Glauber dynamics of the Ising model with mixed couplings on the breathing kagome lattice

Every site of the breathing kagome lattice (each site has 2 up-triangle bonds and 2 down-triangle bonds) has a spin + or −. A configuration's weight has a factor 5/4 per up-triangle bond with equal spins and 1/2 per down-triangle bond with equal spins. At rate 1 each site is redrawn given the rest. Bound the generator's least nonzero decay rate Δ, for all large periodic systems whose sides are multiples of 6 cells.

All bounds and ranges are rounded outwards (lower limits down, upper ones up). The percentage width comes from the printed bounds.

Dobrushin's bound. A one-site difference between two coupled copies heals at rate 1. It spreads to a neighbour no faster than its influence, the total variation by which it changes that neighbour's law. So Δ ≥ 1 − Σ influence. Throughout, outside neighbours are treated as independent, even if shared or adjacent, which only adds cases. A site's law, as one neighbour (the partner) changes, with one row for each value of its odds:
other neighbours | odds +:− without the partner | P(+) if the partner is +, − | influence
up-triangle bond:
up-triangle +, down-triangle ++ | 5:16 | 25/89, 1/5 | 36/445
up-triangle +, down-triangle +− | 5:4 | 25/41, 1/2 | 9/82
up-triangle +, down-triangle −− | 5:1 | 25/29, 4/5 | 9/145
up-triangle −, down-triangle ++ | 1:5 | 1/5, 4/29 | 9/145
up-triangle −, down-triangle +− | 4:5 | 1/2, 16/41 | 9/82
up-triangle −, down-triangle −− | 16:5 | 4/5, 64/89 | 36/445
down-triangle bond:
up-triangle ++, down-triangle + | 25:32 | 25/89, 25/41 | 1200/3649
up-triangle ++, down-triangle − | 25:8 | 25/41, 25/29 | 300/1189
up-triangle +−, down-triangle + | 1:2 | 1/5, 1/2 | 3/10
up-triangle +−, down-triangle − | 2:1 | 1/2, 4/5 | 3/10
up-triangle −−, down-triangle + | 8:25 | 4/29, 16/41 | 300/1189
up-triangle −−, down-triangle − | 32:25 | 16/41, 64/89 | 1200/3649
With the largest influences rounded up, 1 − (2·9/82 + 2·0.3289) gives Δ ≥ 0.122.

Pairs. Minus the generator is a sum H of projectors hₓ = 1 − (conditional average over site x), which commute unless adjacent, so H² ≥ H + Σ{h,h′} over bonds. Also {h,h′} ≥ −c(h + h′), with c the two sites' maximal correlation given the rest. The largest distinct values:
bond | their odds without each other | joint weights | c²
up-triangle | 5:4, 5:4 | [[25,16], [16,16]] | 144²/(41·32·41·32) = 81/6724
down-triangle | 25:32, 25:32 | [[625,1600], [1600,1024]] | 1920000²/(2225·2624·2225·2624) = 0.10815
So the largest c on each bond equals the largest influence, and this gains nothing on Dobrushin.

The coefficient of h may depend on the other sites, which h leaves alone. An exact check shows {h,h′} + ah + a′h′ ≥ 0 with these a, listed by the site's odds without its partner, for partner +, −:
down-triangle bond: 25:32 → 0.318, 0.343; 32:25 → 0.343, 0.318; 25:8 → 0.234, 0.336; 1:2 → 0.327, 0.29; 2:1 → 0.29, 0.327; 8:25 → 0.336, 0.234
up-triangle bond: 5:16 → 0.081, 0.082; 16:5 → 0.082, 0.081; 5:4 → 0.111, 0.11; 5:1 → 0.063, 0.062; 1:5 → 0.062, 0.063; 4:5 → 0.11, 0.111
Over its bonds, a site's a add up, for example, to 2·0.318 + 2·0.081 = 0.798 amid up-triangle ++, down-triangle ++; 0.343 + 0.234 + 2·0.111 = 0.799 amid up-triangle ++, down-triangle +−; 2·0.327 + 0.082 + 0.062 = 0.798 amid up-triangle +−, down-triangle ++; 0.29 + 0.29 + 0.11 + 0.11 = 0.8 amid up-triangle +−, down-triangle +−; 2·0.327 + 0.082 + 0.062 = 0.798 amid up-triangle +−, down-triangle −−; 0.343 + 0.234 + 2·0.111 = 0.799 amid up-triangle −−, down-triangle +−; 2·0.318 + 2·0.081 = 0.798 amid up-triangle −−, down-triangle −−. The largest possible sum is 0.8, so Δ ≥ 0.2.

Clusters. A semidefinite program shares the products in H² among the bonds and the connected sets of k sites, so that each set's Σb{h,h′} + Σah is ≥ 0 for every boundary. Then Δ ≥ 1 − Σa, summed over the sets that contain a site.
k | shapes | boundary cases | Δ ≥ (each a constant) | Δ ≥ (each a depends on the neighbours) | unknowns in the latter | seconds
2 | 2 | 42 | 0.122 | 0.203 | 24 | 0.02
3 | 3 | 206 | 0.486 | 0.503 | 87 | 0.2
4 | 4 | 786 | 0.495 | 0.507 | 168 | 7
Without the positive products of non-neighbours, k = 4 gives 0.506.

Upper bound. Δ ≤ ⟨H²⟩/⟨H⟩ for any test function. Take Σεₓuₓ, with u = 1, −1 on +, − and ε having phases in multiples of π/3 whose differences have mean cosine 1 on up-triangle bonds and −1/2 on down-triangle bonds (averaging over the pattern's symmetric images gives every such bond that mean). With dₓ = hₓuₓ, the ratio is 1 + 2Σ_bonds Re(ε*ε′)⟨dd′⟩/Σ_sites |ε|²⟨d²⟩. Each average lies between its extremes over all boundary conditions of a surrounding patch:
patch | ⟨d²⟩ | ⟨dd′⟩ up-triangle | ⟨dd′⟩ down-triangle | Δ ≤
7 sites (0.01 s) | 0.818 to 0.85 | −0.0812 to −0.076 | 0.238 to 0.252 | 0.542
10 sites (0.01 s) | 0.83 to 0.848 | −0.0811 to −0.0778 | 0.24 to 0.25 | 0.534
14 sites (0.02 s) | 0.835 to 0.844 | −0.0806 to −0.0786 | 0.244 to 0.249 | 0.525
20 sites (0.5 s) | 0.838 to 0.842 | −0.0801 to −0.0793 | 0.2457 to 0.2465 | 0.520
Per cell, the last is 1 + (−6·0.0793 − 3·0.2457)/(3·0.842). So 0.507 ≤ Δ ≤ 0.520, a width of 2.5% of the upper bound.